Rydberg blockade on a triangulated polyhedron with 12 vertices, at detuning Δ = 3

Among 12 atoms, the blockaded pairs are the path 1–2–…–12, 1–3, 1–5, 1–6, 2–4, 2–5, 3–6, 4–6, 4–10, 4–11, 5–7, 5–10, 6–11, 7–9, 7–10, 7–11, 8–11, 8–12, 9–12, 10–12. No such pair may be doubly excited. In units of half the Rabi frequency, H = −Σ σˣᵢ − Δk on the allowed configurations, where k counts excited atoms and Δ = 3. Bound the lowest energy E₀.

Bounds, including those on Hψ/ψ, ⟨k⟩ and the cliques' levels, are rounded outwards (lower ones down, upper ones up). Widths come from the printed bounds.

Keeping the blockade only inside the cliques {1,3,6}, {2,4,5}, {7,10,11}, {8,9,12} enlarges the space, which can only lower the energy. Each clique is then a superatom whose drive grows as √size, with lowest level −(3 + √(9 + 4×3))/2 > −3.792, so E₀ ≥ −4×3.792 = −15.168.

Off-diagonal elements are ≤ 0, so E₀ ≥ min Hψ/ψ for any ψ > 0 (Barta). The N(k) configurations with k excitations leave at most F(k) atoms free to be excited. Take ψ = 1.26ᵏ. Then Hψ/ψ (last column) is lowest for an excited set that leaves the most free:
k | N | such a set | its free atoms | F | −k/1.26 − 3k − 1.26F ≥
0 | 1 | {} | {1…12} | 12 | −15.12
1 | 12 | {1} | {4,7…12} | 7 | −12.62
2 | 36 | {1,4} | {7,8,9,12} | 4 | −12.63
3 | 24 | {1,4,7} | {12} | 1 | −12.65
4 | 3 | {1,4,7,12} | {} | 0 | −15.18
So this ψ gives E₀ ≥ −15.18. From above, ψ = 5.2ᵏ weights the rows by N×27.04ᵏ, mostly k = 2 (1.25%), k = 3 (22.54%) and k = 4 (76.19%). The unrounded weights give ⟨k⟩ ≥ 3.749, so E₀ ≤ −(3 + 2/5.2)⟨k⟩ ≤ −12.68.

Now let ψ be any function of k. Barta gives E₀ ≥ −13.55 if every ratio r(k) = ψ(k+1)/ψ(k) has F(k)r(k) ≤ 13.55 − 3k − k/r(k−1). Rounding each down:
  r(0) = 13.55/12 → 1.129
  r(1) = (13.55 − 3 − 1/1.129)/7 → 1.38
  r(2) = (13.55 − 6 − 2/1.38)/4 → 1.525
  r(3) = (13.55 − 9 − 3/1.525)/1 → 2.582
and finally 13.55 − 12 − 4/2.582 ≈ 0.00081 ≥ 0. This is a tridiagonal eigenproblem with squared off-diagonals (k+1)F(k) = 12, 14, 12, 4. Rayleigh's upper bound replaces F(k) by its mean (k+1)N(k+1)/N(k), giving 12, 2²×36/12 ≈ 12.0, 3²×24/36 ≈ 6.00, 4²×3/24 ≈ 2.00.

Barta's and Rayleigh's bounds, each optimized separately, with parameters counted after symmetry and widths relative to the 1.225 that driving provably gains below −12:
  ψ(k), from the two tridiagonal eigenvalues (4 parameters): [−13.5492, −12.7563], 65%
  a factor per excited atom (2 parameters): [−15.1652, −12.8555], 189%
  × a function of k (5 parameters): [−13.5492, −12.8755], 55%
  × a factor per free atom (7 parameters): [−13.3137, −13.1819], 11%
  × second-neighbour pair factors (10 parameters): [−13.2447, −13.2068], 3.1%
  eigenvector (all 76 configurations): [−13.2251, −13.2250]

Eigenvectors also give E₀ ≥ −12.3215 at Δ = 2.75 and −14.1419 at 3.25. By concavity in Δ, the ground state's ⟨k⟩ lies between 4(13.225 − 12.3215) = 3.614 and 4(14.1419 − 13.225) = 3.6676. So a measurement finds one of the 3 maximum independent sets with probability ≥ ⟨k⟩ − 3 ≥ 0.614 (numerically 0.69).